Choosing moments to bound the energy of the cinnamyl radical in the extended Hubbard model

The molecule is C₉H₉, with the SMILES [CH2]C=Cc1ccccc1. Its nine carbons, numbered in that order, have one π orbital each, and the nine bonds are 1–2–…–9 and 4–9. The Hamiltonian is H = −t Σ hᵢⱼ + U Σ nᵢ↑nᵢ↓ + V Σ (nᵢ − 1)(nⱼ − 1), where hᵢⱼ = Σσ (c†ᵢσ cⱼσ + h.c.) hops along a bond. Here t = 1, U = 6 and V = 1 on the bonds, so energies are in units of t.

E₀ is the lowest energy of this finite lattice model with nine π electrons. Which of 10 families of constraints raise a lower bound on it most?

Bounds are rounded outwards (lower ones down, upper ones up), and in the table of candidates, shares between 1.5% and 2% are rounded down. Unless stated otherwise, gaps and percentages come from the printed numbers.

The Hückel levels are ±2.149, ±1.543, ±1 (twice) and 0, so nine free electrons leave an open shell, with one in the orbital at 0, at a total of −11.38. With the interaction, the best determinant found gives E₀ ≤ −3.4247, and a Lanczos vector of spin 1/2 over 15,876 determinants gives E₀ ≤ −4.3585. Their difference, 0.9338, serves as the correlation energy.

A ground state chosen with total Sᶻ = ½ makes the matrix ⟨A†B⟩ positive semidefinite for A, B in any list of operators, and has ⟨A†(Σnᵢ − 9)⟩ = ⟨A†(Sᶻ − ½)⟩ = 0, so the least ⟨H⟩ under these conditions is a lower bound. The first list has 1, cᵢσ, nᵢ, nᵢ↑nᵢ↓, cᵢ↑cᵢ↓, the spins Sᵢ and their adjoints. Averaging over particle–hole conjugation and the symmetry (5↔9, 6↔8) leaves 204 unknown moments, and the bound is −11.3847, which up to rounding is no better than dropping the interaction. No state has the optimal moments found. They make atom 2 empty, single and double with probabilities p₀ = 0.000, p₁ = 1.000 and p₂ = 0.000, for which Cauchy–Schwarz limits √(⟨h₁₂⟩² + ⟨h₂₃⟩²) to √(8p₁)(√p₀ + √p₂) = 0.00, yet they have √(1.550² + 1.195²) = 1.96.

At atom 4 the equations of motion are
  [c₄↑, H] = −c₃↑ − c₅↑ − c₉↑ + 6n₄↓c₄↑ + φc₄↑,
  [n₄↓c₄↑, H] = 6n₄↓c₄↑ + φn₄↓c₄↑ − (n₄↓c₃↑ − S⁻₄c₃↓ + c†₃↓c₄↑c₄↓) − (n₄↓c₅↑ − S⁻₄c₅↓ + c†₅↓c₄↑c₄↓) − (n₄↓c₉↑ − S⁻₄c₉↓ + c†₉↓c₄↑c₄↓),
where φ = (n₃ − 1) + (n₅ − 1) + (n₉ − 1) is the potential of the other atoms.
They suggest some of these 10 candidates, each taken together with adjoints, spin-rotated images and i ↔ j:
- Hubbard operators: nᵢ↓cᵢ↑ on the 9 atoms
- bond hops: c†ᵢσ cⱼσ′ on the 9 bonds
- spin-dressed electrons: Sᶻᵢcⱼ↑ + S⁻ᵢcⱼ↓ on the 9 bonds
- charge-dressed electrons: nᵢcⱼ↑ on the 9 bonds
- electron triples: cᵢ↑cᵢ↓cⱼ↑ on the 9 bonds
- distant charge dressings: nᵢcₖ↑ on the 10 pairs i, k two bonds apart
- distant pairs: cᵢσ cₖσ′ on the 10 pairs i, k two bonds apart
- three-site operators: the spin-½ parts of c†cc, one factor per atom, on the 10 connected triples
- three-site density matrices: ρ ⪰ 0 on the 10 connected triples
- stationarity conditions: ⟨[H, A†B]⟩ = 0, true of any eigenstate, for A and B of the form cᵢ↑ or nᵢ↓cᵢ↑

Each round tries every candidate left. The table gives the share of the remaining gap that it closes, and the best is kept. A row ends when its family is kept. We stop after six rounds. Figures for sets whose bounds aren't printed use unrounded values.

candidate | round 1 | round 2 | round 3 | round 4 | round 5 | round 6
Hubbard operators | 78% | 11% | 8% | 26%
bond hops | 87%
spin-dressed electrons | 0% | 20% | 28%
charge-dressed electrons | 64% | 0.1% | 0% | 2% | 21% | 24%
electron triples | 0% | 6% | 11% | 11% | 2% | 0.2%
distant charge dressings | 6% | <0.1% | 0% | 7% | 11% | 10%
distant pairs | 4% | 0.1% | 1.8% | 0.1% | 0% | 0%
three-site operators | 0% | 1% | 0.1% | 17% | 31%
three-site density matrices | 83% | 30%
stationarity conditions | 0% | 0.3% | 4% | 4% | 1.9% | 3%

round | added | moments | largest block | seconds for the kept set | E₀ ≥ | gap/correlation energy
1 | bond hops | 472 | 26 | 0.4 | −5.2398 | 94%
2 | three-site density matrices | 957 | 26 | 2.6 | −4.9790 | 66%
3 | spin-dressed electrons | 1060 | 26 | 3.3 | −4.8079 | 48%
4 | Hubbard operators | 1141 | 26 | 2.8 | −4.6922 | 36%
5 | three-site operators | 2483 | 62 | 21 | −4.5888 | 25%
6 | charge-dressed electrons | 3054 | 74 | 33 | −4.5341 | 19%

The spin-dressed electrons work together with the bond hops: they raise the bound by under 0.001 in round 1, but by 0.176 in round 2. Once the bond hops are in, the gain from three-site density matrices falls from 5.851 to 0.2608. Leaving one family out of the final set multiplies its gap by 1.01 (bond hops), 1.07 (three-site density matrices), 1.78 (spin-dressed electrons), 1.40 (Hubbard operators), 1.51 (three-site operators) and 1.31 (charge-dressed electrons).

Here are some uncertified moments of the optima found, beside the symmetry-averaged trial state's. Some spin correlations are left out.

moment | round 1 | round 2 | round 6 | trial state
⟨n₁↑n₁↓⟩ | 0.047 | 0.046 | 0.044 | 0.046
⟨n₂↑n₂↓⟩ | 0.069 | 0.082 | 0.077 | 0.076
⟨n₃↑n₃↓⟩ | 0.063 | 0.071 | 0.068 | 0.064
⟨n₄↑n₄↓⟩ | 0.081 | 0.099 | 0.095 | 0.096
⟨n₅↑n₅↓⟩ | 0.070 | 0.080 | 0.077 | 0.078
⟨h₁₂⟩ | 0.974 | 0.932 | 0.968 | 1.007
⟨h₂₃⟩ | 0.916 | 0.946 | 0.853 | 0.800
⟨h₃₄⟩ | 0.825 | 0.834 | 0.739 | 0.692
⟨h₄₅⟩ | 0.913 | 0.927 | 0.831 | 0.817
⟨h₅₆⟩ | 0.975 | 1.005 | 0.950 | 0.934
⟨S₁·S₂⟩ | – | −0.407 | −0.451 | −0.479
⟨S₂·S₃⟩ | – | −0.400 | −0.355 | −0.323
⟨S₃·S₄⟩ | – | −0.325 | −0.270 | −0.241
⟨S₄·S₅⟩ | – | −0.349 | −0.307 | −0.299

The mean occupations per one-electron orbital, each rounded on its own, are:

level | round 1 | round 2 | round 6 | trial state
−2.149 | 1.819 | 1.832 | 1.785 | 1.777
−1.543 | 1.754 | 1.760 | 1.702 | 1.686
−1.000 | 1.639 | 1.655 | 1.597 | 1.581
0.000 | 1.000 | 1.000 | 1.000 | 1.000
1.000 | 0.361 | 0.345 | 0.403 | 0.419
1.543 | 0.246 | 0.240 | 0.298 | 0.314
2.149 | 0.181 | 0.168 | 0.215 | 0.223

With the multipliers checked in interval arithmetic, the families kept give −4.5341 ≤ E₀ ≤ −4.3585. For other values of V, here is the bracket with the first list and Hubbard operators, and the share of it that one more family closes.

V | 0 | 0.75 | 1.5 | 3 | 6
E₀ ≤ | −3.802 | −4.205 | −4.701 | −6.407 | −25.488
E₀ ≥ | −4.604 | −5.538 | −6.832 | −11.506 | −28.743
bond hops | 3% | 41% | 63% | 82% | 76%
spin-dressed electrons | 52% | 30% | 15% | 3% | 3%
charge-dressed electrons | 17% | 48% | 65% | 72% | 72%
electron triples | 0% | 10% | 9% | 10% | 7%
distant charge dressings | 2% | 29% | 45% | 62% | 70%
distant pairs | 0% | 0% | 0% | 0% | 0%
three-site operators | 9% | 7% | 4% | 1% | 16%
three-site density matrices | 30% | 54% | 65% | 68% | 89%
stationarity conditions | 0.2% | 0% | 0% | 0% | 0%